Two-dimensional He⁺ in a strip of width 1.65, odd in x: a lower bound from the local energy, built term by term

An electron moves in the xz plane at distance r from a nucleus of charge 2 fixed at the origin. A hard wall confines it to −0.15 ≤ z ≤ 1.5. E is the lowest level that is odd in x. In atomic units
  H = −∇²/2 + V, with V = −2/r.
A large variational calculation gives E ≈ 0.82215 (computed). The task is to prove a lower bound without a basis set.

The configurations are |z| ≤ r with −0.15 ≤ z ≤ 1.5. The lowest state is unique and has no nodes beyond those that its symmetry forces, so it is χ times a function of r and z, where χ = x. As ∇²χ = 0, ∇²(χf) = χΔf, where Δf = ∇²f + 2∇χ·∇f/χ. Then
  |∇r|² = 1, |∇z|² = 1, ∇r·∇z = z/r, Δr = 3/r, Δz = 0.

The local energy of φ = χ exp(−S) is
  W = Hφ/φ = V + ΔS/2 − |∇S|²/2.
For any state ψ of this form, integration by parts gives ⟨ψ|H − W|ψ⟩ = ∫|∇ψ − ψ∇φ/φ|²/2 ≥ 0, so E ≥ inf W (Barta's inequality). Here S must be finite inside the region. It may have cusps, but no kink across a line, which would add a delta function to W. W is concave in the coefficients of S, so optimizing them is a convex problem with one constraint for each configuration, and only a few constraints are active. Adding a multiple of f to S changes W at the rate Δf/2 − ∇S·∇f. It can raise the best bound by at most its coefficient times the sum of these rates, weighted by the active constraints' Lagrange multipliers. Limits are for ε → 0⁺. Where W diverges, the constraint is that its leading coefficient is not negative, and the rates are those of that coefficient. The rates use the printed coefficients. Multipliers and optimized values are only computed. The multipliers add up to 1, apart from those where W diverges, and negligible ones are left out. “Proved” means that W ≥ the bound, with its denominators cleared, was verified rigorously for all configurations by Bernstein subdivision. Proved bounds are rounded down, and the gaps and their percentages come from the bounds and E as printed.

Start with S = αr + βz + γ ln(0.15 + z) + δ ln(1.5 − z), for which
  W = (3α − 4)/(2r) − α²/2 − δ/(2(1.5 − z)²) − γ/(2(0.15 + z)²) − (β − δ/(1.5 − z) + γ/(0.15 + z))²/2 − αz(β − δ/(1.5 − z) + γ/(0.15 + z))/r.
With δ = −0.8, γ = −0.7, β = −0.47 and α = 1.36, E ≥ 0.02 is proved, which leaves a gap of 0.80 to the computed E.
At the optimum, the active constraints are:
  (1) r = 1/ε + 0.48, z = 0.48 (far away, at 90° to +z): multiplier 0.7
  (2) r = 1.16, z = 1.16 (along +z): multiplier 0.27
  (3) r = 0.027, z = −0.027 (along −z): multiplier 0.03
Constraint (1) lies on r = 1/ε + z, where
  W → −α²/2 − 2δ/(3 − 2z)² − γ/(2(0.15 + z)²) − (β − 2δ/(3 − 2z) + γ/(0.15 + z))²/2.

Each new term comes from a scan of simple ones, with constants sized from the variational wave function. Every candidate in turn is added, with all the coefficients roughly optimized, and one is picked by how much of the gap it closes, with a penalty for a long Δf. The other candidates shown are sampled afterwards, favouring those that gain, but leaving out any that beat it or nearly tie. Pairs of the candidates shown are tried too, though some may be skipped. A pair is kept only if it looks clearly better than those tried that include the term picked and have no tiny coefficient. The search also tries dropping a term that it added earlier, or changing any constant in it. These tries are reported only when they are adopted.

Round 1. About 55 candidates are tried for a term ηf, including these:
  f = ln(0.5 + r), Δf = 3/(r(0.5 + r)) − 1/(0.5 + r)².
  f = r²/(0.5 + r), Δf = 8/(0.5 + r) − 7r/(0.5 + r)² + 2r²/(0.5 + r)³.
  f = ln(0.3 + r − z), Δf = 3/(r(0.3 + r − z)) − 2/(0.3 + r − z)² + 2z/(r(0.3 + r − z)²).
  f = ln(1 + r − z), Δf = 3/(r(1 + r − z)) − 2/(1 + r − z)² + 2z/(r(1 + r − z)²).
With all the coefficients optimized again:
  f | rates at (1), (2), (3) | weighted sum | best η | bound
  ln(0.5 + r) | 0, −1.0, 90 | 2.4 | 0.38 | 0.40
  r²/(0.5 + r) | −1.4, −1.2, 6.6 | −1.1 | −0.89 | 0.43
  ln(0.3 + r − z) | 0, 4.3, 100 | 4.2 | 0.17 | 0.39
  ln(1 + r − z) | 0, 1.3, 38 | 1.5 | 0.55 | 0.37
Keep r²/(0.5 + r), so that S = αr + βz + γ ln(0.15 + z) + δ ln(1.5 − z) + ηr²/(0.5 + r).
With η = −0.9, δ = −1, γ = −0.79, β = −0.71 and α = 1.9, E ≥ 0.42 is proved, which leaves a gap of 0.40.
At the optimum, the active constraints are:
  (1) r = 2.25, z = 0.36 (at 81° to +z): multiplier 0.521
  (2) r = 0.96, z = 0.96 (along +z): multiplier 0.47
  (3) r = 0.07, z = −0.07 (along −z): multiplier 0.009
  (4) r = 1.5, z = 1.5 − ε (at the wall, along +z): ε²W → −δ²/2 − δ/2, multiplier 0.55
Constraint (2) lies on r = z, where
  W = (3α − 4)/(2z) + 4η/(0.5 + z) − 7ηz/(2(0.5 + z)²) + ηz²/(0.5 + z)³ − 2δ/(3 − 2z)² − γ/(2(0.15 + z)²) − (α + β + 2ηz/(0.5 + z) − ηz²/(0.5 + z)² − 2δ/(3 − 2z) + γ/(0.15 + z))²/2.

Round 2. About 55 candidates are tried for a term ζf, including these:
  f = r², Δf = 8. It makes ε²W → −2ζ² at r = 1/ε, z = 0, so ζ = 0.
  f = z²/r, Δf = 2/r − 5z²/r³.
  f = z³, Δf = 6z.
  f = z³/(0.5 + r)², Δf = 6z/(0.5 + r)² − 18z³/(r(0.5 + r)³) + 6z³/(0.5 + r)⁴.
  f = z²/(0.5 + r), Δf = 2/(0.5 + r) − 7z²/(r(0.5 + r)²) + 2z²/(0.5 + r)³.
  f = z⁴/(0.5 + r), Δf = 12z²/(0.5 + r) − 11z⁴/(r(0.5 + r)²) + 2z⁴/(0.5 + r)³.
  f = ln(0.3 + r − z).
With all the coefficients optimized again:
  f | rates at (1), (2), (3), (4) | weighted sum | best ζ | bound
  z²/r | 0.83, −3.1, −33, 0 | −1.3 | −0.21 | 0.54
  z³ | 1.6, −1.4, −0.039, 0 | 0.18 | no gain (meaning under about 1% of what is left to gain)
  z³/(0.5 + r)² | 0.20, −1.8, 0.066, 0 | −0.74 | −0.17 | 0.51
  z²/(0.5 + r) | 0.68, −2.0, −1.7, 0 | −0.60 | −0.22 | 0.49
  z⁴/(0.5 + r) | 0.36, −1.3, 0.019, 0 | −0.42 | −0.10 | 0.45
  ln(0.3 + r − z) | −0.80, 5.2, −15, 0 | 1.9 | 0.069 | 0.49
Keep z²/r, so that S = αr + βz + γ ln(0.15 + z) + δ ln(1.5 − z) + ηr²/(0.5 + r) + ζz²/r.
With ζ = −0.2, η = −0.4, δ = −0.98, γ = −0.91, β = −0.32 and α = 1.492, E ≥ 0.53 is proved, which leaves a gap of 0.29.
At the optimum, the active constraints are:
  (1) r = 1.39, z = 0.55 (at 67° to +z): multiplier 0.899
  (2) r = 1.28, z = 1.28 (along +z): multiplier 0.09
  (3) r = 0.08, z = −0.08 (along −z): multiplier 0.008
  (4) r = 0.07, z = −0.02 (at 107° to +z): multiplier 0.003
Constraint (3) lies on r = −z, where
  W = −(3α − 3ζ − 4)/(2z) + 8η/(1 − 2z) + 14ηz/(1 − 2z)² + 8ηz²/(1 − 2z)³ − 2δ/(3 − 2z)² − γ/(2(0.15 + z)²) − (α − β + ζ − 4ηz/(1 − 2z) − 4ηz²/(1 − 2z)² + 2δ/(3 − 2z) − γ/(0.15 + z))²/2.

Round 3. About 55 candidates are tried for a term κf, including these:
  f = rz, Δf = 5z/r. It makes ε²W → −κ²/2 at r = 1/ε, z = 0, so κ = 0.
  f = z²/(5 + r), Δf = 2/(5 + r) − 7z²/(r(5 + r)²) + 2z²/(5 + r)³.
  f = z⁴/(0.5 + r).
  f = z²/(10 + r²), Δf = 2/(10 + r²) − 16z²/(10 + r²)² + 8r²z²/(10 + r²)³.
  f = z/(1 + r²), Δf = 8r²z/(1 + r²)³ − 12z/(1 + r²)².
  f = z/(0.5 + r)², Δf = 6z/(0.5 + r)⁴ − 10z/(r(0.5 + r)³).
With all the coefficients optimized again:
  f | rates at (1), (2), (3), (4) | weighted sum | best κ | bound
  z²/(5 + r) | 0.20, −1.6, −0.25, 0.14 | 0.034 | 1.0 | 0.556
  z⁴/(0.5 + r) | 1.0, −15, 0.011, 0.0038 | −0.45 | −0.013 | 0.545
  z²/(10 + r²) | 0.10, −0.84, −0.12, 0.072 | 0.014 | 1.2 | 0.549
  z/(1 + r²) | 0.036, −0.24, 14, 7.0 | 0.14 | 0.29 | 0.573
  z/(0.5 + r)² | 0.057, 0.11, 53, 28 | 0.57 | 0.31 | 0.624
Keep z/(0.5 + r)², so that S = αr + βz + γ ln(0.15 + z) + δ ln(1.5 − z) + ηr²/(0.5 + r) + ζz²/r + κz/(0.5 + r)².
With κ = 0.3, ζ = −0.19, η = −0.34, δ = −1, γ = −0.987, β = −0.35 and α = 1.46, E ≥ 0.617 is proved, which leaves a gap of 0.21.
At the optimum, the active constraints are:
  (1) r = 1.12, z = 0.61 (at 57° to +z): multiplier 0.4494
  (2) r = 2.35, z = 0.5 (at 78° to +z): multiplier 0.42
  (3) r = 1.13, z = 1.13 (along +z): multiplier 0.13
  (4) r = 0.13, z = −0.13 (along −z): multiplier 0.0006
  (5) r = 1.5, z = 1.5 − ε (at the wall, along +z): ε²W → −δ²/2 − δ/2, multiplier 0.81
  (6) r = ε, z = 0 (at the origin, at 90° to +z): εW → 3α/2 + ζ − 2, multiplier 0.033

Round 4. About 55 candidates are tried for a term νf, including these:
  f = ln(0.5 + r).
  f = ln(0.2 + z²), Δf = 2/(0.2 + z²) − 4z²/(0.2 + z²)².
  f = ln(1 + r + z), Δf = 3/(r(1 + r + z)) − 2/(1 + r + z)² − 2z/(r(1 + r + z)²).
  f = z/(5 + r), Δf = 2z/(5 + r)³ − 5z/(r(5 + r)²).
  f = ln(2 + z²), Δf = 2/(2 + z²) − 4z²/(2 + z²)².
With all the coefficients optimized again:
  f | rates at (1), (2), (3), (4), (5), (6) | weighted sum | best ν | bound
  ln(0.5 + r) | 0.15, −0.16, −0.91, −62, 0, 3 | −0.056 | −0.088 | 0.628
  ln(0.2 + z²) | −0.51, 1.2, −4.3, −56, 0, 0 | −0.32 | −0.028 | 0.629
  ln(1 + r + z) | −0.0024, 0.017, −1.3, 12, 0, 1.5 | −0.11 | −0.42 | 0.647
  z/(5 + r) | −0.020, 0.092, −0.39, 9.6, 0, 0 | −0.015 | −5.0 | 0.641
  ln(2 + z²) | 0.29, 0.64, −1.7, −5.9, 0, 0 | 0.17 | 0.67 | 0.701
Keep ln(2 + z²), so that S = αr + βz + γ ln(0.15 + z) + δ ln(1.5 − z) + ηr²/(0.5 + r) + ζz²/r + κz/(0.5 + r)² + ν ln(2 + z²).
With ν = 0.7, κ = 0.34, ζ = −0.36, η = −0.5, δ = −0.98, γ = −0.98, β = −0.594 and α = 1.6, E ≥ 0.697 is proved, which leaves a gap of 0.13.
At the optimum, the active constraints are:
  (1) r = 1.32, z = 0.64 (at 61° to +z): multiplier 0.77
  (2) r = 1.26, z = 1.26 (along +z): multiplier 0.11
  (3) r = 3.5, z = 0.037 (at 89° to +z): multiplier 0.07
  (4) r = 0.56, z = 0.26 (at 62° to +z): multiplier 0.05
  (5) r = ε, z = 0 (at the origin, at 90° to +z): εW → 3α/2 + ζ − 2, multiplier 0.02

Round 5. About 50 candidates are tried for a term τf, including these:
  f = z/(2 + r)², Δf = 6z/(2 + r)⁴ − 10z/(r(2 + r)³).
  f = z²/(2 + r)², Δf = 2/(2 + r)² − 14z²/(r(2 + r)³) + 6z²/(2 + r)⁴.
  f = z²/(3 + r²), Δf = 2/(3 + r²) − 16z²/(3 + r²)² + 8r²z²/(3 + r²)³.
  f = z⁴, Δf = 12z².
  f = r² − z², Δf = 6. It makes ε²W → −2τ² at r = 1/ε, z = 0, so τ = 0.
  f = z/(5 + r)², Δf = 6z/(5 + r)⁴ − 10z/(r(5 + r)³).
  f = ln(10 + r² − z²), Δf = 6/(10 + r² − z²) − 4r²/(10 + r² − z²)² + 4z²/(10 + r² − z²)².
With all the coefficients optimized again:
  f | rates at (1), (2), (3), (4), (5) | weighted sum | best τ | bound
  z/(2 + r)² | −0.019, −0.20, 0.17, 0.12, 0 | −0.019 | −1.0 | 0.708
  z²/(2 + r)² | 0.062, −0.70, 0.046, 0.23, 0 | −0.015 | −2.1 | 0.721
  z²/(3 + r²) | 0.14, −1.7, 0.090, 0.49, 0 | −0.048 | −0.86 | 0.731
  z⁴ | 2.5, −23, 0.0093, 0.51, 0 | −0.58 | −0.0049 | 0.703
  z/(5 + r)² | −0.0037, −0.079, 0.071, 0.037, 0 | −0.0047 | −8.9 | 0.714
  ln(10 + r² − z²) | 0.039, 0.3, −0.26, 0.19, 0 | 0.054 | 1.1 | 0.733
Keep ln(10 + r² − z²), so that S = αr + βz + γ ln(0.15 + z) + δ ln(1.5 − z) + ηr²/(0.5 + r) + ζz²/r + κz/(0.5 + r)² + ν ln(2 + z²) + τ ln(10 + r² − z²).
With τ = 1, ν = 0.74, κ = 0.27, ζ = −0.24, η = −1, δ = −1, γ = −0.959, β = −0.63 and α = 1.851, E ≥ 0.729 is proved, which leaves a gap of 0.093.

In all, S = 1.851r − 0.63z − 0.959 ln(0.15 + z) − ln(1.5 − z) − r²/(0.5 + r) − 0.24z²/r + 0.27z/(0.5 + r)² + 0.74 ln(2 + z²) + ln(10 + r² − z²)
gives E ≥ 0.729. The gap is 12% of the first one. Optimized, all the terms give 0.733, and leaving out one that was added earlier would give:
  without r²/(0.5 + r): 0.25
  without z²/r: 0.57
  without z/(0.5 + r)²: 0.654
  without ln(2 + z²): 0.624